Orientation of ClZnI in 60 kV/cm and 15 GW/cm²

Treat ClZnI as a rigid linear rotor with B = 0.7667 GHz. A static field of 60 kV/cm acts on its dipole of 0.96 D, and a nonresonant laser of 15 GW/cm², polarized along that field, acts on its polarizability anisotropy of 7.5 Å³ (B3LYP/def2-TZVPPD). The coupling is 0.5034 GHz per D·kV/cm and 0.3163 GHz per Å³·GW/cm². In units of B, rounded, with constants dropped and nuclear spin ignored,

H = J² − 37.8 cos θ − 46.4 cos²θ,

where θ is the angle between axis and field. The angular momentum J has projection M = 3 on the field. Bound the lowest energy E in this sector, and its ⟨cos θ⟩. All claims are about this model, not about experiment.

Bounds, including derived ones and the tabulated min U and max U, are rounded outwards (lower ones down, upper ones up). Slacks come from the printed numbers.

Put c = cos θ and write the state's θ dependence as (1 − c²)^(3/2)f(c). Then H takes f to −(1 − c²)f″ + 8cf′ + (12 − 37.8c − 46.4c²)f. Dropping the derivatives gives E ≥ −72.20, from c = 1. The field-free state f = 1 has ⟨c⟩ = 0 and ⟨c²⟩ = 1/9, so E ≤ 6.85.

For f = exp(∫W dc) the local energy is

U = 12 − 37.8c − 46.4c² + 8cW − (1 − c²)(W′ + W²),

and Barta's inequalities put E between its least and greatest values on [−1, 1]. The least is concave in W, so finding a good polynomial W is a convex problem.

W = 4.7 gives U = −10.09 − 0.2c − 24.31c², with minima −34.2 at c = −1 and −34.6 at c = 1.

W = 4.9 + 1.62c gives U = −13.63 − 14.476c − 10.4344c² + 15.876c³ + 2.6244c⁴, with minima −22.840 at c = −1 and −22.837 at c = 0.73.

W = 5.4246 + 1.511c − 0.6997c² gives U ≈ −18.93729 − 9.39694c + 1.93335c² + 11.51063c³ − 5.79764c⁴ − 2.11449c⁵ + 0.48958c⁶, with minima −22.3112 at c = −1, −22.3129 at c = 0.67 and −22.3128 at c = 1.

In the table, Ritz's upper bound uses a polynomial f of one degree more than W. Degree 25 gives E ≤ −22.22659860, which is 29.1 below the field-free state's energy. Slack is the distance from min U up to that bound, relative to 29.1. The moments are those of the dual optimum, an uncertified distribution on the lowest points of U.

degree of W | min U | slack | max U | Ritz | ⟨c⟩ | ⟨c²⟩ | time
0 | −35 | 44% | −10 | −5 | 0.000 | 1.000 | 30 ms
1 | −22.84 | 2.1% | −10 | −14.0 | 0.679 | 0.554 | 50 ms
2 | −22.313 | 0.30% | −15.4 | −18.8 | 0.711 | 0.536 | 80 ms
3 | −22.2323 | 0.020% | −19.0 | −21.0 | 0.716 | 0.533 | 100 ms
5 | −22.226678 | 0.00027% | −21.62 | −22.164 | 0.716 | 0.533 | 200 ms
7 | −22.22659955 | 3.3×10⁻⁶% | −21.97 | −22.2253 | 0.716 | 0.533 | 600 ms

The state of degree 25 has ⟨c⟩ = 0.716 and ⟨c²⟩ = 0.533. Altogether −22.22659955 ≤ E ≤ −22.22659860, or about −17.04 GHz for ClZnI. Barta's lower bound is closer than Ritz's upper one in every row. The constant W = 37.8/8 would make U flat, and the bound exact, if the cos²θ coupling were W² ≈ 22.3 in place of 46.4.

E is concave in the coupling x = 37.8 of cos θ, with slope −⟨cos θ⟩. Lower bounds on either side (each from its own W), with the Ritz bound at x (rounded up), therefore enclose the slope. W of degree 0 gives E ≥ −35 at x = 7.8 and E ≥ −45 at 67.8, so (−35 + 22)/30 ≤ ⟨cos θ⟩ ≤ (−22 + 45)/30, or −0.5 ≤ ⟨cos θ⟩ ≤ 0.8. W of degree 1 gives E ≥ −3.6 at x = 7.8 and E ≥ −44.4 at 67.8, so (−3.6 + 22.2)/30 ≤ ⟨cos θ⟩ ≤ (−22.2 + 44.4)/30, or 0.62 ≤ ⟨cos θ⟩ ≤ 0.74. W of degree 7 gives E ≥ −22.2051075 at x = 37.77 and E ≥ −22.2480935 at 37.83, so (−22.2051075 + 22.2265986)/0.03 ≤ ⟨cos θ⟩ ≤ (−22.2265986 + 22.2480935)/0.03, or 0.71637 ≤ ⟨cos θ⟩ ≤ 0.71650. The mean dipole of ClZnI along the field is between 0.68771 and 0.68784 D.

Gaps and ratios use the printed bounds unless stated. Intermediate decimals and uncertified values are each rounded from full precision. The final lower bound is the table's at degree 7.